Slowest relaxation of a stirred mixture of 3 species

N particles react by
2A ⇌ A + B, k = 2 forward, 1 back
A + C ⇌ 2C, k = 1 forward, 1 back
2B ⇌ 2C, k = 1 forward, 4 back
B + C ⇌ 2C, k = 1 forward, 2 back
at rates k·nn′/N, or k·n(n − 1)/N for like reactants. Bound the master equation's least nonzero decay rate Δ, over all compositions, as N → ∞.

All bounds are rounded outwards (lower ones down, upper ones up). The percentage width comes from the printed bounds.

Write dp/dt = −Hp/N. Detailed balance holds at A:B:C = 1:2:1, so H is similar to a sum of positive terms hᵢⱼ, one for each pair of particles. Two particles: H = [[4,−1], [−4,1]] on AA,AB; H = [[1,0,0,−2], [0,2,0,−8], [0,0,1,−4], [−1,−2,−1,14]] on AC,BB,BC,CC. So a pair term has norm at most 15.589.

Upper bounds. The fractions obey a′ = −2a² + ab − ac + c², b′ = 2a² − ab − 2b² − bc + 10c², c′ = ac + 2b² + bc − 11c². Near an equilibrium, linear observables are eigenfunctions up to an error of order 1/√N, so each nonzero eigenvalue x of the linearized dynamics is at least Δ. Its matrix is minus the Jacobian. For example, by composition A:B:C,
1:2:1 has [[3,−1,−1], [−2,10,−18], [−1,−9,19]]/4, x(x − 1)(x − 7) = 0, so Δ ≤ 1.

Lower bounds. H² sums products of pair terms that coincide (≥ 0), share one particle (T) or are disjoint (R ≥ 0). If T + tR ≥ κH for n particles and some fixed t, averaging over the n-subsets of N particles gives T + tR(n − 3)/(N − 3) ≥ κH(N − 2)/(n − 2). For large N the left side is at most H², so Δ ≥ κ/(n − 2). For n = 3, κ is the least generalized eigenvalue away from the zero mode. On the class of connected states on which H acts:
AAA,AAB,AAC,ABB,ABC,ACC,BBB,BBC,BCC,CCC: H = [[12,−2,0,0,0,0,0,0,0,0], [−12,6,0,−2,0,0,0,0,0,0], [0,0,6,0,−1,−2,0,0,0,0], [0,−4,0,4,0,−8,0,0,0,0], [0,0,−4,0,3,−4,0,0,−2,0], [0,0,−2,−2,−1,16,0,0,0,−6], [0,0,0,0,0,0,6,0,−8,0], [0,0,0,0,0,0,0,4,−4,−24], [0,0,0,0,−1,0,−6,−2,16,−12], [0,0,0,0,0,−2,0,−2,−2,42]], T = [[108,−26,0,4,0,0,0,0,0,0], [−156,38,0,−10,0,16,0,0,0,0], [0,0,18,0,−4,−10,0,0,2,12], [48,−20,0,10,0,−32,0,0,0,48], [0,0,−16,0,6,−8,0,0,−8,48], [0,8,−10,−8,−2,68,0,8,10,−258], [0,0,0,0,0,0,24,0,−48,96], [0,0,0,0,0,32,0,42,12,−672], [0,0,4,0,−4,20,−36,6,110,−468], [0,0,4,4,4,−86,12,−56,−78,1194]], κ = −2.866
That proves nothing.

Lower bounds on Δ as n grows. Knabe's version uses only the n-particle gap ε and the pair term's norm, and the other columns are κ/(n − 2):
n | largest matrix | gap ε of H ≥ | Knabe (ε − 15.589)/(n − 2) | t = 0 | t = 1 | t = 100 | seconds
3 | 10 | 0.6587 | none | fails (≈ −2.9) | fails (≈ −2.9) | fails (≈ −2.9) | 0.01
4 | 15 | 1.471 | none | fails (≈ −1.4) | fails (≈ −1.2) | fails (≈ −0.55) | 0.01
5 | 21 | 2.269 | none | fails (≈ −0.78) | fails (≈ −0.46) | 0.893 | 0.02
7 | 36 | 3.949 | none | fails (≈ −0.20) | 0.130 | 0.966 | 0.02
10 | 66 | 6.732 | none | 0.152 | 0.429 | 0.983 | 0.03
15 | 136 | 11.69 | none | 0.288 | 0.621 | 0.9911 | 0.06
25 | 351 | 21.78 | 0.269 | 0.350 | 0.774 | 0.9954 | 0.7

So 0.9954 ≤ Δ ≤ 1, a width of 0.46% of the upper bound. A worst state (uncertified) at n = 25, t = 100 has mean composition 27:49:24%, against 25:50:25% for the best equilibrium above.